12 repelling beads joined by 13 springs

Classical beads a to l move in three dimensions. Each of the springs ab, af, bc, cd, ce, cg, ef, gh, gk, gl, hi, ij, jk has the energy r²/2, and each of the 66 pairs of beads adds 1/r, r being their distance. Springs can cross. Enclose the lowest energy E₀.

Bounds are rounded outwards (lower ones down, upper ones up), the best c down, and energies in other dimensions up. Unless stated otherwise, gaps come from the printed bounds.

For any w > 0, 1/r ≥ m(w) − wr²/2 with m = (3/2)w^(1/3), and equality at w = 1/r³. Giving each pair a weight w leaves Σ m(w) plus a quadratic form in the positions, with the matrix Ω = L − L(w), where L is the springs' graph Laplacian and L(w) that of the weights. So Ω ⪰ 0 proves E₀ ≥ Σ m(w).

Equal weights. The degrees are 2, 2, 4, 1, 2, 2, 4, 2, 2, 2, 2, 1, and det(λ − L) = λ(λ − 2)(λ² − 5λ + 3)(λ² − 5λ + 5)²(λ⁴ − 9λ³ + 21λ² − 14λ + 2). Its lowest nonzero root, 0.195476, must cover the eigenvalue 12w of L(w), so w = 0.01628 (rounded down) and E₀ ≥ 25.09.

Paths. There are 13, 20, 17, 12, 4 pairs at graph distances D = 1, 2, 3, 4, 5. Try w = c/D³. By Cauchy–Schwarz a pair's r² is at most D times the sum of r² along a shortest path, so it loads each spring there by c/D², shared equally among such paths. The loads, divided by c, are
cg: 1 + 6/4 + 13/9 + 12/16 + 4/25 = 4.8544
bc ce gh gk: 1 + 4/4 + 5/9 + 5/16 + 2/25 = 2.9481
cd gl: 1 + 3/4 + 5/9 + 2/16 = 2.4306
ab ef hi jk: 1 + 2/4 + 2/9 + 3/16 + 2/25 = 1.9897
af ij: 1 + 2/4 = 1.5
Loads up to 1 keep Ω ⪰ 0, so c ≈ 0.2060. The unrounded c gives m ≈ 0.8859, 0.4429, 0.2953, 0.2215, 0.1772 and E₀ ≥ 28.76. Testing Ω directly allows c = 0.3292, for 33.62.

Free weights. E is convex in the Gram matrix of the beads, so its minimum in 11 dimensions is easy to find, and its unrounded distances give the best w, here rounded down.
pairs | D | r | w | m | r in 3D
ab ef hi jk | 1 | 1.261 | 0.499 | 1.18976 | 1.26
af ij | 1 | 1.160 | 0.64 | 1.29266 | 1.16
bc ce gh gk | 1 | 1.500 | 0.296 | 0.99967 | 1.50
cd gl | 1 | 1.291 | 0.464 | 1.16126 | 1.29
cg | 1 | 2.049 | 0.116 | 0.73155 | 2.06
ac cf gi gj | 2 | 2.546 | 0.0606 | 0.58918 | 2.55
ae bf hj ik | 2 | 1.879 | 0.15 | 0.79699 | 1.87–1.88
bd de hl kl | 2 | 2.201 | 0.0937 | 0.68130 | 2.18–2.21
be hk | 2 | 1.672 | 0.213 | 0.89581 | 1.67
bg ch ck eg | 2 | 3.311 | 0.0275 | 0.45276 | 3.31–3.33
cl dg | 2 | 2.621 | 0.0555 | 0.57217 | 2.63
ad df il jl | 3 | 3.145 | 0.0321 | 0.47672 | 3.13–3.14
ag ci cj fg | 3 | 4.444 | 0.0113 | 0.33660 | 4.45–4.46
bh bk eh ek | 3 | 4.507 | 0.0109 | 0.33258 | 4.25–4.67
bl dh dk el | 3 | 3.724 | 0.0193 | 0.40236 | 3.43–3.94
dl | 3 | 3.205 | 0.0303 | 0.46763 | 3.32
ah ak bi bj ei ej fh fk | 4 | 5.630 | 0.0056 | 0.26637 | 5.42–5.84
al di dj fl | 4 | 4.786 | 0.00912 | 0.31339 | 4.60–4.87
ai aj fi fj | 5 | 6.760 | 0.00323 | 0.22173 | 6.61–6.97
Ω has the diagonal 0.58, 0.669, 2.574, 0.142, 0.669, 0.58, 2.574, 0.669, 0.58, 0.58, 0.669, 0.142, and exact elimination finds only the positive pivots 0.580, 0.236, 0.767, 0.02, 0.03, 0.002, 0.438, 0.238, 0.009, 0.01, 0.0008. So E₀ ≥ 38.346. Weights of 14 digits (0.01 s) give 38.368, and with the best of 150 descents in 3D,
38.368 ≤ E₀ ≤ 38.383.

Relative to the upper bound, the gap is 35% with equal weights, 25% with paths, 12% with the best c and 0.039% with free weights. The relaxed optimum spans 5 dimensions (numerically), with Σx² = 68.0, 3.20, 3.16, 2.07, 2.07 along its principal axes. The trial has Σx² = 68.9, 5.29, 4.77. Of the gap, from unrounded values, 0.4% is the quadratic form Ω, and the tangents lose 99.6%, led by the rows of bl (54.9%), ah (14.4%) and bh (13.1%). The best energies found in 1D (49.953) and in 2D (38.563) obey the same bound.